Bounds on the lowest ⁴T₁ level of three electrons on charges 1, 1/2, 1/2, 1/2 and 1/2 (centred tetrahedron, R = 3 bohr)

Three electrons move in the continuum around fixed point charges: X(2), X(3), X(4) and X(5) form a regular tetrahedron, at a distance R from X(1) at its centre, where R = 3. In atomic units Ĥ = h₁ + h₂ + h₃ + 1/r₁₂ + 1/r₁₃ + 1/r₂₃, with h = −∇²/2 − 1/r_X(1) − (1/2)/r_X(2) − (1/2)/r_X(3) − (1/2)/r_X(4) − (1/2)/r_X(5). Energies omit the Coulomb energy among the centres, 4·(1/2)/3 + 6·(1/4)/4.899 ≈ 0.973. The point group is Td, with X(1) at (0, 0, 0) and X(2) at (1.73, 1.73, 1.73) and the others placed by symmetry. In the sector ⁴T₁ (transforming like z(x² − y²)), the levels are E₀ ≤ E₁ ≤ …, with each multiplet counted once. Enclose E₀.

Bounds are rounded outwards (lower ones and ρ down, upper ones up). Percentage gaps come from the printed numbers.

The states of h below −0.2 are counted by the eigenvalues above 1 of its Birman–Schwinger kernel. Expanding that in 1425 Sturmians, with a bound on the rest, shows that eigenvalue number 31 is at most 0.976, so there are only 30: 5×a₁ + 6×t₂ + 2×e + t₁. Gaussian orbitals |i⟩ approximate those, and 2×a₁ + 2×t₂ + e more allow for correlation. Bounds on their residuals prove h ≥ Σ eᵢ|i⟩⟨i| − 0.2(1 − P), where P projects on all 40. These are the main ones used below, with their radius about the centre of charge, their mean inverse distance from each kind of centre (which shows where they sit) and their e:

orbital | √⟨r²⟩ | ⟨1/r_X(1)⟩ | ⟨1/r_X(2)⟩ | e
1a₁ | 1.67 | 1.01 | 0.34 | −1.1653
1t₂ | 3.22 | 0.38 | 0.33 | −0.7054
2a₁ | 3.81 | 0.49 | 0.30 | −0.6179
2t₂ | 4.29 | 0.28 | 0.27 | −0.4596
1e | 4.7 | 0.25 | 0.23 | −0.4213
3t₂ | 6.2 | 0.23 | 0.19 | −0.3616
1t₁ | 6.5 | 0.18 | 0.18 | −0.2765

Without repulsion a configuration has its bare energy, the sum of its e. Bazley's projection restores part of the repulsion: by Cauchy–Schwarz, 1/r₁₂ is at least the operator that is (Q r₁₂ Q)⁻¹ on a set Q of orbital pairs and 0 elsewhere. One use of it is to split Ĥ into pairs, as half the sum of hᵢ + hⱼ + 2/rᵢⱼ. Each term is then above −1.366 (an electron outside P) as a triplet. That gives (3/2)(−1.366) ≥ −2.049 for quartets, whose three pairs are all triplets. With the three projected repulsions kept together, a state with an electron outside P is only known to lie above the other two electrons' bound plus that electron's −0.2. That is a ceiling on the bounds, at −1.579 − 0.2 = −1.779 for quartets. With all pairs in Q, the sectors with the lowest bounds are:

sector | lowest configuration | bare | configurations | E₀ ≥
⁴T₁ | 1a₁ (1t₂)² | −1.1653 − 0.7054 − 0.7054 = −2.5761 | 1198 | −1.794
⁴T₂ | 1a₁ 1t₂ 2a₁ | −1.1653 − 0.7054 − 0.6179 = −2.4886 | 1289 | ceiling
⁴A₁ | 1a₁ 1t₂ 2t₂ | −1.1653 − 0.7054 − 0.4596 = −2.3303 | 454 | ceiling
⁴E | 1a₁ 1t₂ 2t₂ | −1.1653 − 0.7054 − 0.4596 = −2.3303 | 801 | ceiling
⁴A₂ | 1a₁ 1t₂ 1t₁ | −1.1653 − 0.7054 − 0.2765 = −2.1472 | 363 | ceiling

The next bare energies in ⁴T₁ are 1a₁ 1t₂ 2t₂ at −2.3303, 1a₁ 1t₂ 1e at −2.2920 and 1a₁ 1t₂ 3t₂ at −2.2323. With Q limited to pairs of the lowest orbitals (24 s in all), the ceiling and the first two levels' bounds are:

orbitals | ⁴T₁ ceiling | E₀ ≥ | E₁ ≥
4 | −1.984 | −2.085 | −2.060
5 | −1.825 | −2.085 | −2.050
8 | −1.789 | −2.010 | −1.951
13 | −1.785 | −1.862 | −1.861
18 | −1.785 | −1.861 | −1.842
30 | −1.784 | −1.801 | ceiling
34 | −1.783 | −1.800 | ceiling
40 | −1.779 | −1.794 | ceiling

For a normalized ψ of K symmetrized correlated Gaussians, λ = ⟨Ĥ⟩ is an upper bound and r = (Ĥ − λ)ψ is the residual. If λ < ρ ≤ E₁, then (Ĥ − E₀)(Ĥ − ρ) ≥ 0, which gives Temple's E₀ ≥ λ − ‖r‖²/(ρ − λ). Even with half its kinetic energy, h is certified to stay above −1.79. So with T the electrons' kinetic energy and any s > 0, Ĥ + c ≥ (T + s)/2 for c = 5.37 + s/2. Dividing the product by Ĥ + c discounts the residual's short wavelengths, and gives the weighted bound E₀ ≥ λ − μ(ρ + c)/(ρ − λ) for a certified μ ≥ 2⟨r|(T + s)⁻¹|r⟩. Both norms are rounded up far enough to cover the rounding of λ.

⁴T₁ has ρ = −1.779, s = 2 and c = 6.37:

K | λ | ‖r‖² | μ | Temple's bound | weighted bound | seconds
1 | −1.695 | 0.267 | 0.0900 | no bound | no bound | 0.2
2 | −1.744 | 0.297 | 0.0489 | no bound | no bound | 0.5
4 | −1.771 | 0.216 | 0.0217 | no bound | no bound | 1.1
8 | −1.781 | 0.181 | 0.0103 | −92.3 | −25.425 | 3.2
16 | −1.7866 | 0.110 | 0.00379 | −16.3 | −4.0761 | 8.8
32 | −1.7883 | 0.0637 | 0.00130 | −8.64 | −2.4301 | 29
64 | −1.7889 | 0.0343 | 0.000367 | −5.26 | −1.9591 | 120

In the last row ρ − λ = 0.0099, so the weighted bound subtracts 0.000367·4.591/0.0099 ≤ 0.1702.

Here are the lower bounds together. In brackets is each one's gap to the best upper bound, relative to the mean electron repulsion (0.683 for ⁴T₁).

method | ⁴T₁
bare | −2.5761 (115%)
pairs | −2.049 (38%)
Bazley, 40 orbitals | −1.794 (0.75%)
Temple | −5.26 (508%)
weighted | −1.9591 (25%)
E₀ ∈ | [−1.794, −1.7889]

Adding at most 0.973 for the centres puts ⁴T₁ below −0.815, at least 0.065 below separated centres with one 1s electron on a charge 1, one 1s electron on a charge 1/2 and one 1s electron on another charge 1/2 (−1/2 − 1/8 − 1/8 = −0.75), which is not the only way to break up. The lowest quartet is ⁴T₁, as the same methods give at least −1.779 in every other sector. The last trial functions have these means, which are not bounds (Σ runs over the electrons or their pairs, and equivalent centres are averaged):

state | kinetic energy | r₁₂ | Σ1/rᵢⱼ | Σ1/r_X(1) | Σ1/r_X(2)
⁴T₁ | 0.870 | 5.08 | 0.683 | 1.478 | 0.932